Two electrons on a ring with two barriers

Two electrons (ħ = m = 1) move in the continuum on a ring of circumference 8, with −4 ≤ x ≤ 4, in the potential v(x) = χ[−2.25, −1.75] + 0.2χ[1.75, 2.25], where χ is 1 on its interval and 0 elsewhere. They have the softened Coulomb repulsion w(r) = 1/√(r² + 0.0625) along the chord r = (8/π)|sin(πΔx/8)|. E is the lowest singlet without flux. What does a flux Φ of half a quantum do?

Bounds, including those on w and one-electron levels, are rounded outwards (lower ones down, upper ones up). Tabulated gaps come from the printed numbers.

The lowest one-electron levels are:
Φ | orbital | free wavenumber | energy to first order in v | certified at least
0 | 1 | 0 | 0 + 0.075 | 0.054
0 | 2, 3 | ±(1/4)π | 0.308 + 0.075 ± 0.073 | 0.310, 0.442
0 | 4, 5 | ±(1/2)π | 1.234 + 0.075 ± 0.068 | 1.240, 1.378
½ | 1, 2 | ±(1/8)π | 0.077 + 0.075 ± 0.050 | 0.100, 0.168
Dropping w gives E ≥ 2 × 0.054 = 0.108, and w ≥ w(8/π) ≥ 0.390 raises that to 0.498.

A preliminary trial state gives E ≤ 0.73. Bazley's inequality w ≥ P[P(w + c)⁻¹P]⁻¹P − c holds for any projection P and shift c > 0. If P keeps the orbital products with energy under the cutoff 0.73 + c, all others stay at or above 0.73, and a finite matrix gives the bound. For the orbitals (1,1) alone, ⟨w⟩ ≈ 0.961 would become 1/0.7056 − 0.7 ≈ 0.717 at c = 0.7. The cutoff 1.43 keeps seven singlets and gives 0.723. The best trial state's main configurations in the first eight orbitals have these uncertified weights.
orbitals | energy | in that matrix's lowest state | in the best trial state
(1,1) | 2 × 0.054 = 0.108 | 0.7871 | 0.7723
(2,2) | 2 × 0.310 = 0.620 | 0.1466 | 0.1558
(3,3) | 2 × 0.442 = 0.884 | 0.0426 | 0.0462
(1,3) | 0.054 + 0.442 = 0.496 | 0.0237 | 0.0248
(4,4) | 2 × 1.240 = 2.480 | left out | 0.0003
(5,5) | 2 × 1.378 = 2.756 | left out | 0.0003
all others | – | under 0.0005 | 0.0003

Rayleigh–Ritz gives upper bounds, and gaps are relative to w's effect, 0.618.
c | cutoff | states | lower | upper | gap | time
0.7 | 1.43 | 7 | 0.7237 | 0.7293 | 0.91% | 60 ms
3 | 3.73 | 21 | 0.7258 | 0.7271 | 0.21% | 60 ms
10 | 10.73 | 58 | 0.72633 | 0.72650 | 0.028% | 80 ms
30 | 30.73 | 160 | 0.726403 | 0.726427 | 0.0039% | 0.14 s
So 0.726403 ≤ E ≤ 0.726427. Even without w, the enclosures of the orbital energies would leave a gap of 8.0×10⁻⁶. The trial state has ⟨w⟩ ≈ 0.490 and largest natural occupations 1.585, 0.312, 0.102, 0.001.

The same method encloses the other states.
state | bound without w | main orbitals and weight | lower | upper | minus E
lowest triplet at Φ = 0 | 0.364 | (1,2), 99% | 0.8326631 | 0.8326713 | [0.1062361, 0.1062683]
lowest singlet at Φ = ½ | 0.200 | (1,1), 50% | 0.818999 | 0.819015 | [0.092572, 0.092612]
lowest triplet at Φ = ½ | 0.268 | (1,2), 99% | 0.743207 | 0.743222 | [0.016780, 0.016819]
The flux raises the ground state by between 0.016780 and 0.016819. The ground state is a singlet at Φ = 0 and a triplet at Φ = ½.

Other repulsions give:
w | ground state at Φ = 0 | at Φ = ½ | shift
0.1/√(r² + 0.0625) | singlet [0.19837, 0.19839] | singlet [0.30131, 0.30133] | [0.10292, 0.10296]
0.25/√(r² + 0.0625) | singlet [0.31101, 0.31105] | triplet [0.39080, 0.39082] | [0.07975, 0.07981]
0.5/√(r² + 0.0625) | singlet [0.46601, 0.46605] | triplet [0.50995, 0.50997] | [0.04390, 0.04396]
1.5/√(r² + 0.0625) | singlet [0.96374, 0.96377] | triplet [0.97145, 0.97148] | [0.00768, 0.00774]